Choosing N-representability conditions beyond P, Q and G: two N–H σ bonds and one lone pair of cyanamide with its N1–H5 bond stretched to 1.15 Å

Cyanamide (CH₂N₂, SMILES NC#N, with its heavy atoms numbered from the left), with its N1–H5 bond stretched from 1.01 to 1.15 Å. Bond lengths in Å: N1–H4 1.01. We keep 6 electrons in 5 localized RHF/cc-pVDZ orbitals, and freeze the other 16. Filled in the mean field: 1 = σ(N1–H4), 2 = σ(N1–H5), 3 = sp(N1). Empty: 4 = σ*(N1–H5), 5 = σ*(N1–H4).

H = Σ h_pq E_pq + ½ Σ (pq|rs)(E_pq E_rs − δ_qr E_ps), where E_pq = a_p†a_q + b_p†b_q, and a and b annihilate up and down electrons. Our bounds are for this finite model, defined by these rounded integrals, with h_pq = h_qp, (pq|rs) = (qp|rs) = (rs|pq) and all others zero. Repulsion integrals under 10 were replaced by their mean field. All energies are in millihartree.
h11 = −3610, h22 = −3418, h33 = −3209, h44 = −2494, h55 = −2454, h12 = −195, h13 = −111, h14 = −46, h15 = −501, h23 = −89, h24 = −539, h25 = −42, h34 = −23, h35 = −21, h45 = −10
(11|11) = 776, (11|22) = 470, (11|33) = 539, (11|44) = 436, (11|55) = 677, (22|22) = 713, (22|33) = 518, (22|44) = 639, (22|55) = 434, (33|33) = 657, (33|44) = 476, (33|55) = 491, (44|44) = 641, (44|55) = 404, (55|55) = 662
(12|12) = 23, (13|13) = 43, (14|14) = 21, (15|15) = 163, (23|23) = 39, (24|24) = 166, (25|25) = 20, (34|34) = 23, (35|35) = 24, (45|45) = 17
(11|12) = 20, (11|13) = 12, (11|15) = 58, (11|23) = −11, (11|24) = 127, (11|25) = 28, (11|34) = −13, (11|35) = 18, (22|12) = 31, (22|14) = 29, (22|15) = 112, (22|23) = 17, (22|24) = 56, (22|34) = 18, (22|35) = −13, (33|12) = 11, (33|13) = 30, (33|15) = 130, (33|23) = 27, (33|24) = 136, (33|34) = 13, (33|35) = 11, (33|45) = −24, (44|12) = 19, (44|14) = 23, (44|15) = 105, (44|23) = 14, (44|34) = 15, (55|24) = 116, (55|25) = 23, (55|35) = 16
(12|14) = 19, (12|15) = 15, (12|24) = 12, (12|25) = 16, (12|45) = 14, (13|23) = 14, (13|35) = 26, (14|25) = 13, (14|45) = 16, (15|24) = 55, (15|45) = −10, (23|34) = 25, (25|45) = 16

How cheaply can we bound the energy E of the lowest singlet to within 0.4? The variational 2-RDM (two-electron reduced density matrix) lower bound, or bootstrap, is a semidefinite program. Its unknowns are the one- and two-body moments (expectation values), and it minimizes ⟨H⟩ under conditions that the true state meets. The moments that it finds, the minimizer, need not be those of any state. They can be taken real, and averaged over spin rotations. We start with the sum rules ⟨N⟩ = 6, ⟨E_pq N⟩ = 6⟨E_pq⟩ and ⟨S²⟩ = 0, and with ⟨O†O⟩ ≥ 0 for every O that removes two electrons (the P condition), adds two (Q) or moves one (G). At each step we try further conditions, going on to larger ones, up to a limit, if none gains much. We shortlist them by their results, and from that list keep the cheapest that meets the target, or else the cheapest that gains at least two thirds as much as the best.

For orbital 1, say, α1 = a1†a1, β1 = b1†b1, α1′ = 1 − α1, n1 = E11, m1 = 2 − n1, S1 is its spin, and z1, s1 and d1 project on zero, single and double occupation. A configuration lists the number of electrons in each orbital. The upper bound comes from a truncated configuration-interaction (CI) trial state, here CI in the configurations 22200, 20220, 02202, 11211, 22020, 22002, 00222, 11220, 11202, 02220, 20202 and 21210, at −12466.714. Its main configurations, with their weights rounded down, are 22200 97.9%, 20220 1.1%, 02202 0.68%, 11211 0.18%. We build several such states with the help of full CI, which is affordable here, and pick one with a small error. Full CI also guides the search, by showing how much is left to gain. Numbers are computed in floating point unless they are called proved. Proved bounds are rounded outwards. Unproved energies and gains can be off by 1 in their last digit, as we round them so that they add up. Working uses the printed numbers, an expectation value given without working uses the unrounded moments, and a 0 may be a small number rounded.

Step 1. P, Q and G give −12468.276, which leaves a gap of 1.562. We show a few of the moments, rounded, in units of 10⁻⁵. We mostly pick ones that differ a lot from the trial state's, or that a test below depends on.
moment | meaning | trial state | minimizer
d5 | σ*(N1–H4) doubly occupied | 726 | 813
m1n4 | holes in σ(N1–H4) times electrons in σ*(N1–H5) | 282 | 616
m1n5 | holes in σ(N1–H4) times electrons in σ*(N1–H4) | 2985 | 3285
m2n5 | holes in σ(N1–H5) times electrons in σ*(N1–H4) | 271 | 601
n4n5 | electrons in σ*(N1–H5) times electrons in σ*(N1–H4) | 230 | 700
S2·S5 | spin correlation of σ(N1–H5) and σ*(N1–H4) | 45 | 67
E51² | a pair from σ(N1–H4) to σ*(N1–H4) | −16596 | −17313
Against the trial state, the minimizer changes the terms of H that move no electrons by +2.33. Among the others, it saves most on moving a pair from σ(N1–H4) to σ*(N1–H4) (−1.17), then a pair from σ(N1–H5) to σ*(N1–H5) (−1.01), then two electrons from σ(N1–H4) and σ(N1–H5) to σ*(N1–H5) and σ*(N1–H4) (−0.47).
With K = n4 + n5 electrons excited, ⟨K(K − 1)⟩/⟨K⟩ would be 1 for double excitations alone. It is 1.02 in the trial state and 1.24 in the minimizer, whose excitations come in larger bunches.

To find the numbered tests, we scan thousands of simple inequalities at the minimizer, and pick a few that it breaks, favouring short ones with a large estimated gain. For contrast, we sometimes add one that it meets.

(1) X = n5 − m1, the electrons in σ(N1–H4) and σ*(N1–H4) less 2, takes integer values, so X² ≥ X.
⟨X⟩ = ⟨n5 − m1⟩ = 1783 − 1721 = 62
⟨X²⟩ = ⟨m1 + n5 + 2 z1 + 2 d5 − 2 m1n5⟩ = 1721 + 1783 + 2(775) + 2(813) − 2(3285) = 110
⟨½X(X − 1)⟩ = ½(110) − ½(62) = 24, so it holds. The trial state gives 55.

(2) The spin of σ(N1–H5) can couple to σ*(N1–H4) only while that holds one electron, and S2·S5 is −¾ in a singlet and ¼ in a triplet. So S2·S5 ≤ ¼ s5.
⟨¼ s5 − S2·S5⟩ = ¼(158) − 67 = −27.5, which is impossible. The trial state gives 1.6.

Erdahl's T1 condition is ⟨O†O + OO†⟩ ≥ 0 for any sum O of products of three annihilators. The three-body terms cancel.
(3) This tests the amplitude for moving two electrons from σ(N1–H4) and σ*(N1–H5) to σ(N1–H5) and σ*(N1–H4) with the T1 operators u = a2a4b5, v = a1a5b5 and w = a1a4b4, writing (u,v) for ⟨u†v + vu†⟩.
(u,u) = ⟨α2α4β5 + α2′α4′β5′⟩ = ⟨½ m2 − ¼ m2n4 − ¼ m2n5 + ¼ n4n5 + ⅓ S2·S4 − ⅓ S2·S5 − ⅓ S4·S5⟩ = ½(2625) − ¼(5099) − ¼(601) + ¼(700) + ⅓(−104) − ⅓(67) − ⅓(−77) ≈ 31
(v,v) = ⟨α1α5β5 + α1′α5′β5′⟩ = ⟨½ m1 + d5 − ½ m1n5⟩ = ½(1721) + 813 − ½(3285) = 31
(w,w) = ⟨α1α4β4 + α1′α4′β4′⟩ = ⟨½ m1 + d4 − ½ m1n4⟩ = ½(1721) + 1274 − ½(616) = 1826.5
(u,v) = ⟨a1†a5†a4a2⟩ = ⟨⅙ E12E54 − ⅙ E52E14⟩ = ⅙(−141) − ⅙(−129) = −2
(u,w) = ⟨a2†b5†b4a1⟩ = ⟨⅓ E21E54 + ⅙ E51E24⟩ = ⅓(−1629) + ⅙(1587) = −278.5
(v,w) = ⟨a5†b5†b4a4⟩ = ⟨½ E54²⟩ = ½(508) = 254
For O = 4u − 3v + w, (O,O) = 16(31) + 9(31) + 1826.5 − 24(−2) + 8(−278.5) − 6(254) = −1102.5, which is impossible. The trial state gives 287.

T2 is like T1, but for products of a creator followed by two annihilators. T2′ extends T2 by letting each of its two squares add its own single annihilators, on any of the same orbitals, to O. Braces limit O to some orbitals. Three sets in braces give the orbitals for each of O's three factors. Doublet or quartet limits O to that spin. We can ask that a few orbitals have a positive reduced density matrix, with only the electron numbers and spins that the other orbitals can complete. Its higher moments are new unknowns, shared with any other condition on those orbitals.
A condition's cost is its number of Lagrange multipliers: one for an equation or inequality, and r(r + 1)/2 for each spin block with r rows, which makes 1000 for P, Q and G. Its least eigenvalue is that of its matrix at the current minimizer, in the moments' units, with a row for each distinct product of operators. Its gain is the rise in the bound when we add it and solve again. A density matrix has a row for each allowed state. Higher moments are chosen to make the least eigenvalue as large as possible, even where kept conditions share them.
To search for good orbitals for a type of condition, we estimate the gains of many choices, solve with up to three of the most promising, and list the best. Other candidates may just take the orbitals of a numbered test. In all we solve with 18 conditions, and list 9.
condition | cost | least eigenvalue | gain
(1) alone | 1 | – | 0.000
(2) alone | 1 | – | 0.011
density matrix of {2,5} | 15 | −15 | 0.015
(2) for every choice of orbitals | 20 | – | 0.015
T1 on {1,3,5} | 37 | −16 | 0.037
doublet T1 on {4}{1,2}{2,4,5} | 45 | −63 | 0.137
(3) for every choice of orbitals | 120 | – | 0.259
T2 on {2,4}†{1,4}{1,5} | 126 | −116 | 0.303
T2′ on {4,5}†{5}{1,2} | 146 | −75 | 0.222
We keep (3) for every choice of orbitals, and the gap falls to 1.303.

Step 2. The unit is now 10⁻⁴.
moment | meaning | trial state | minimizer
m3 | holes in sp(N1) | 7 | 24
m1n5 | holes in σ(N1–H4) times electrons in σ*(N1–H4) | 299 | 318
n4n5 | electrons in σ*(N1–H5) times electrons in σ*(N1–H4) | 23 | 82
E41E52 | electrons from σ(N1–H4) to σ*(N1–H5) and from σ(N1–H5) to σ*(N1–H4) | 79 | −17
E52E14 | electrons from σ(N1–H5) to σ*(N1–H4) and from σ*(N1–H5) to σ(N1–H4) | −1 | −13
⟨K(K − 1)⟩/⟨K⟩ is 1.28, against 1.02 in the trial state.

(4) This tests the amplitude for moving a pair from σ(N1–H4) to sp(N1) with the T1 operators u = a1b1a5, v = a1a2b4 and w = a3b3a5.
(u,u) = ⟨α1β1α5 + α1′β1′α5′⟩ = ⟨½ n5 + z1 − ½ m1n5⟩ = ½(177) + 74 − ½(318) = 3.5
(v,v) = ⟨α1α2β4 + α1′α2′β4′⟩ = ⟨½ n4 + ¼ m1m2 − ¼ m1n4 − ¼ m2n4 + ⅓ S1·S2 − ⅓ S1·S4 − ⅓ S2·S4⟩ = ½(276) + ¼(52) − ¼(68) − ¼(506) + ⅓(−11) − ⅓(6) − ⅓(−11) = 5.5
(w,w) = ⟨α3β3α5 + α3′β3′α5′⟩ = ⟨½ n5 + z3 − ½ m3n5⟩ = ½(177) + 11 − ½(37) = 81
(u,v) = ⟨−a5†b1†b4a2⟩ = ⟨−⅙ E12E54 − ⅓ E52E14⟩ = −⅙(−15) − ⅓(−13) ≈ 6.8
(u,w) = ⟨a3†b3†b1a1⟩ = ⟨½ E31²⟩ = ½(41) = 20.5
(v,w) = 0
For O = 5u − 3v − w, (O,O) = 25(3.5) + 9(5.5) + 81 − 30(6.8) − 10(20.5) + 6(0) = −191, which is impossible. The trial state gives 27.1.

We solve with 13 conditions, and list 8.
condition | cost | least eigenvalue | gain
(4) alone | 1 | – | 0.053
T2 on {2,5}†{5}{1,4} | 46 | −5.8 | 0.049
T2 on {2,4}†{1,4}{1,5} | 126 | −12 | 0.176
doublet T2 on {1,3,4,5}†{5}{1,2} | 136 | −7.1 | 0.127
T2′ on {4,5}†{5}{1,2} | 146 | −6.7 | 0.130
T1 on {4,5}{1,2,4}{1,4,5} | 146 | −7.6 | 0.288
doublet T1 on {1,2,4}{1,4,5}{1,4,5} | 153 | −7.7 | 0.306
T1 on {1,3}{4,5}{1,2,3} | 157 | −7.1 | 0.124
We keep T1 on {4,5}{1,2,4}{1,4,5}, and the gap falls to 1.015.

Step 3. The unit is now 10⁻⁵.
moment | meaning | trial state | minimizer
d5 | σ*(N1–H4) doubly occupied | 726 | 785
m3 | holes in sp(N1) | 72 | 245
m3n5 | holes in sp(N1) times electrons in σ*(N1–H4) | 64 | 377
S4·S5 | spin correlation of σ*(N1–H5) and σ*(N1–H4) | −78 | −103
E41E52 | electrons from σ(N1–H4) to σ*(N1–H5) and from σ(N1–H5) to σ*(N1–H4) | 792 | 137
⟨K(K − 1)⟩/⟨K⟩ is 1.18, against 1.02 in the trial state.

(5) The spin of σ*(N1–H4) can't pair fully with σ(N1–H4) and σ*(N1–H5) at once. They have spin j ≤ 1, and its product with a spin ½ is at least −(j + 1)/2. So S5·(S1 + S4) ≥ −s5.
⟨s5 + S1·S5 + S4·S5⟩ = 196 + (−108) + (−103) = −15, which is impossible. The trial state gives 1.6.

We solve with 26 conditions, and list 11.
condition | cost | least eigenvalue | gain
density matrix of {2,5} | 15 | −7.2 | 0.009
(5) for every choice of orbitals | 30 | – | 0.005
doublet T1 on {1,3,5} | 36 | −29 | 0.059
T1 on {1,3,5} | 37 | −29 | 0.059
density matrix of {3,4,5} | 91 | −5.8 | 0.157
density matrix of {1,4,5} | 91 | −3.8 | 0.131
doublet T2 on {1,2}†{1,2}{4,5} | 136 | −35 | 0.116
T2′ on {4,5}†{5}{1,2} | 146 | −25 | 0.059
doublet T1 on {1,2,4}{1,4,5}{1,4,5} | 153 | −5.1 | 0.018
T1 on {1,2,3,5} | 220 | −35 | 0.148
T2′ on {4,5}†{1,2}{4,5} | 336 | −55 | 0.255
The last addition has cut the gain of doublet T1 on {1,2,4}{1,4,5}{1,4,5} from 0.306 to 0.018. We keep T2′ on {4,5}†{1,2}{4,5}, and the gap falls to 0.760.

Step 4.
moment | meaning | trial state | minimizer
m3 | holes in sp(N1) | 72 | 190
m1n5 | holes in σ(N1–H4) times electrons in σ*(N1–H4) | 2985 | 3097
m3n5 | holes in sp(N1) times electrons in σ*(N1–H4) | 64 | 241
E42² | a pair from σ(N1–H5) to σ*(N1–H5) | −21226 | −21580
E51n5 | an electron from σ(N1–H4) to σ*(N1–H4), times electrons in σ*(N1–H4) | 0 | 94
Against the trial state, the minimizer changes the terms of H that move no electrons by +1.81. Among the others, it saves most on moving a pair from σ(N1–H5) to σ*(N1–H5) (−0.59), then two electrons from σ(N1–H4) and σ(N1–H5) to σ*(N1–H5) and σ*(N1–H4) (−0.42), then a pair from sp(N1) to σ*(N1–H4) (−0.29).

(6) This tests the amplitude for moving a pair from σ(N1–H4) to sp(N1) with the T1 operators u = a1b1a5, v = a1a5b5, w = a1a2b4 and x = a3b3a5.
(u,u) = ⟨α1β1α5 + α1′β1′α5′⟩ = ⟨½ n5 + z1 − ½ m1n5⟩ = 40
(v,v) = ⟨α1α5β5 + α1′α5′β5′⟩ = ⟨½ m1 + d5 − ½ m1n5⟩ = 41
(w,w) = ⟨α1α2β4 + α1′α2′β4′⟩ = ⟨½ n4 + ¼ m1m2 − ¼ m1n4 − ¼ m2n4 + ⅓ S1·S2 − ⅓ S1·S4 − ⅓ S2·S4⟩ = 79
(x,x) = ⟨α3β3α5 + α3′β3′α5′⟩ = ⟨½ n5 + z3 − ½ m3n5⟩ = 831
(u,v) = ⟨b5†b1α1′ − b5†b1α5⟩ = ⟨−½ E51n5 + ½ E51m1⟩ = −17
(u,w) = ⟨−a5†b1†b4a2⟩ = ⟨−⅙ E12E54 − ⅓ E52E14⟩ = 30
(u,x) = ⟨a3†b3†b1a1⟩ = ⟨½ E31²⟩ = 172
(v,w) = ⟨a5†b5†b4a2⟩ = ⟨½ E52E54⟩ = −4
(v,x) = ⟨−a1†b5†b3a3⟩ = ⟨−½ E13E53⟩ = 22
(w,x) = 0
For O = 10u + 4v − 3w − 2x, (O,O) = 100(40) + 16(41) + 9(79) + 4(831) + 80(−17) − 60(30) − 40(172) − 24(−4) − 16(22) + 12(0) = −1605, which is impossible. The trial state gives 1252.

We solve with 20 conditions, and list 11.
condition | cost | least eigenvalue | gain
density matrix of {3,4,5} | 91 | −1.6 | 0.012
T2 on {2,4,5}†{5}{1,4} | 99 | −9.8 | 0.015
T1 on {1,2,3,4} | 220 | −29 | 0.092
T1 on {1,3}{4,5}{1,2,3,5} | 289 | −26 | 0.057
doublet T1 on {2,3}{4,5}{1,2,3,4,5} | 300 | −24 | 0.043
T1 on {2,3}{4,5}{1,2,3,4,5} | 336 | −24 | 0.043
doublet T2 on {2,4,5}†{1,4,5}{1,4,5} | 378 | −21 | 0.047
density matrix of {1,2,4,5} | 475 | −3.4 | 0.457
T2 on {1,2,4,5}†{1,2}{4,5} | 664 | −19 | 0.116
doublet T1 | 820 | −45 | 0.366
all of T1 | 875 | −45 | 0.366
We keep the density matrix of {1,2,4,5}, and the gap falls to 0.303.

These four additions cost 1077, and meet the target. Leaving out each addition in turn would lose 0.000, 0.000, 0.000 and 0.457. So T2′ on {4,5}†{1,2}{4,5}, the costliest that the target can spare, could now be dropped, which would save 336 and leave a gap of 0.303. For comparison, P, Q and G would leave 0.428 with all of T1 at a cost of 875, or 0.244 with all of T2′ at a cost of 10455.

For the conditions that we kept, the Lagrange multipliers write H as a constant plus terms with nonnegative expectation values (a sum-of-squares certificate, too long to print). Rounding them and the trial state, checking in exact arithmetic and rounding the result outwards proves −12467.018 ≤ E ≤ −12466.714.
Evaluating the certificate in the trial state shows where the remaining gap is, rounded so as to add up: 0.038 in P, 0.096 in Q, 0.103 in G and 0.066 in the density matrix of {1,2,4,5}. The other conditions have under 0.001 each. Full CI gives −12466.952, so 0.238 of the gap is the trial state's own error.